How much do the electrons of Fr⁶⁺ repel?

The francium ion Fr⁶⁺ has 81 electrons and a fixed nucleus, with H = Σᵢ(−½∇ᵢ² − 87/rᵢ) + W (continuum, nonrelativistic, atomic units), where W sums 1/rᵢⱼ over 3240 pairs. Bound ⟨W⟩ and ⟨Σ1/rᵢ⟩ in an exact ground state, of energy E.

Bounds are rounded outwards (lower ones down, upper ones up). The gap and percentages come from the printed numbers.

The Hartree–Fock determinant [Xe] 4f¹⁴ 5d¹⁰ 6s² 6p ²P° gives E ≤ −22468. So for any number t, a lower bound L on H + tW gives, in the ground state, t⟨W⟩ ≥ L − E ≥ L + 22468. Smearing the 81 electrons to Gaussians of width s lowers their repulsion, and their difference from a screening charge (charges q shaped like exp(−r²/a²)) has a positive Coulomb energy. Dropping that square gives Onsager's inequality W ≥ Σᵢu(rᵢ) − D, with u(r) = maxₛ[Σq erf(r/√(a² + s²))/r − 1/(√(2π)s)] and D = ΣΣqq′/√(π(a² + a′²)). That leaves independent electrons, whose lowest levels we add up. At t = 0, (q, a) = (3.7, 0.024), (15.1, 0.089), (35.5, 0.28), (26, 0.79) gives D ≤ 8593.83 (the unrounded sum of self-energies near 228, 1022, 1796, 341 and cross terms near 684, 527, 137, 2059, 557, 1243). At a few radii, with one term for each Gaussian and the smeared electron's self-energy last, adding the terms as rounded:

r | best s | u(r) | screened charge 87 − ru
0.01 | 0.012 | 149 + 189 + 143 + 37 − 33 = 485 | 82.2
0.03 | 0.017 | 105 + 181 + 142 + 37 − 23 = 442 | 73.7
0.1 | 0.036 | 37.0 + 129.7 + 136.2 + 36.9 − 11.1 = 328.7 | 54.1
0.3 | 0.086 | 12.3 + 50.3 + 100.9 + 35.2 − 4.6 = 194.1 | 28.8
1 | 0.31 | 3.70 + 15.10 + 35.47 + 23.51 − 1.29 = 76.49 | 10.5
3 | 1.2 | 1.23 + 5.03 + 11.83 + 8.64 − 0.33 = 26.40 | 7.8

Lower bounds on the filled levels of −½∇² − 87/r + u are 1s² −3315.37, 2s² −573.77, 2p⁶ −555.64, 3s² −144.66, 3p⁶ −135.53, 3d¹⁰ −118.04, 4s² −37.28, 4p⁶ −33.09, 4d¹⁰ −25.18, 4f¹⁴ −14.31, 5s² −9.87, 5p⁶ −8.29, 5d¹⁰ −5.56, 6s² −3.57, 6p −3.09, so E ≥ −14255.57 − 8593.83 ≥ −22850. That gap, 382 or 1.7% of the upper bound's size, gets divided by t, so t can't be small, while a large t distorts the atom.

The ground state's kinetic energy is |E| (virial theorem), so rescaling it gives the sharper 2|E| − t⟨W⟩ ≤ 2√(|E||L|). As |E| − √(|E||L|) grows with |E| here, 22468 may stand for |E|. The table shows both versions.

t | L | ⟨W⟩, plain | ⟨W⟩, rescaled
−1 | −33455 | ≤ 10987 | ≤ 9898
−0.7 | −29778 | ≤ 10443 | ≤ 9709
−0.5 | −27553 | ≤ 10170 | ≤ 9652
−0.3 | −25518 | ≤ 10167 | ≤ 9844
−0.2 | −24574 | ≤ 10530 | ≤ 10295
−0.15 | −24122 | ≤ 11027 | ≤ 10831
−0.07 | −23427 | ≤ 13700 | ≤ 13557
0.07 | −22302 | ≥ 2371 | ≥ 2375
0.15 | −21717 | ≥ 5006 | ≥ 5049
0.2 | −21378 | ≥ 5450 | ≥ 5517
0.3 | −20758 | ≥ 5700 | ≥ 5812
0.5 | −19753 | ≥ 5430 | ≥ 5604
0.7 | −18916 | ≥ 5074 | ≥ 5292

At t = −0.5, with u and D multiplied by 0.5, (q, a) = (2.6, 0.02), (10.5, 0.065), (32.4, 0.18), (35.6, 0.43) gives 0.5D ≤ 5651.09 (the unrounded sum of self-energies near 67.4, 338, 1163, 588 and cross terms near 226, 262, 121, 1003, 485, 1396) and, per electron, the lower bounds 1s² −3513.41, 2s² −727.49, 2p⁶ −717.31, 3s² −256.55, 3p⁶ −250.83, 3d¹⁰ −239.92, 4s² −117.61, 4p⁶ −114.47, 4d¹⁰ −108.50, 4f¹⁴ −100.17, 5s² −65.45, 5p⁶ −63.77, 5d¹⁰ −60.62, 5f³ −56.39, so H + tW ≥ −21901.25 − 5651.09 ≥ −27553. Hence ⟨W⟩ ≤ 2(22468 − √(22468 × 27553))/(−0.5) ≤ 9652.

At t = 0.3, with u and D multiplied by 1.3, (q, a) = (4.4, 0.028), (16, 0.1), (32.2, 0.34), (15.8, 1.1) gives 1.3D ≤ 8198.24 (the unrounded sum of self-energies near 359, 1328, 1582, 118 and cross terms near 994, 609, 92.7, 2132, 336, 648) and, per electron, the lower bounds 1s² −3247.45, 2s² −525.68, 2p⁶ −503.41, 3s² −117.11, 3p⁶ −106.65, 3d¹⁰ −86.63, 4s² −21.70, 4p⁶ −17.43, 4d¹⁰ −9.64, 5s² −1.82, 5p⁶ −0.66, 27 at the edge of the continuum −0.01, so H + tW ≥ −12559.39 − 8198.24 ≥ −20758. Hence ⟨W⟩ ≥ 2(22468 − √(22468 × 20758))/0.3 ≥ 5812.

So 5812 ≤ ⟨W⟩ ≤ 9652, around the determinant's 8243. The width is 47% of that value and 10 times the energy gap, and rescaling removed 14% of the plain interval. The virial theorem also gives 87⟨Σ1/rᵢ⟩ = ⟨W⟩ + 2|E|, so ⟨Σ1/rᵢ⟩ is between (5812 + 44936)/87 ≥ 583 and (9652 + 45700)/87 ≤ 637. The determinant has 2 × 86.4 + 2 × 20.5 + 6 × 20.5 + 2 × 8.0 + 6 × 8.0 + 10 × 7.9 + 2 × 3.6 + 6 × 3.5 + 10 × 3.3 + 14 × 3.1 + 2 × 1.6 + 6 × 1.5 + 10 × 1.3 + 2 × 0.7 + 1 × 0.6 ≈ 612, subshell by subshell. The ratio of repulsion to nuclear attraction, ⟨W⟩/(⟨W⟩ + 2|E|), lies between 0.112 and 0.177.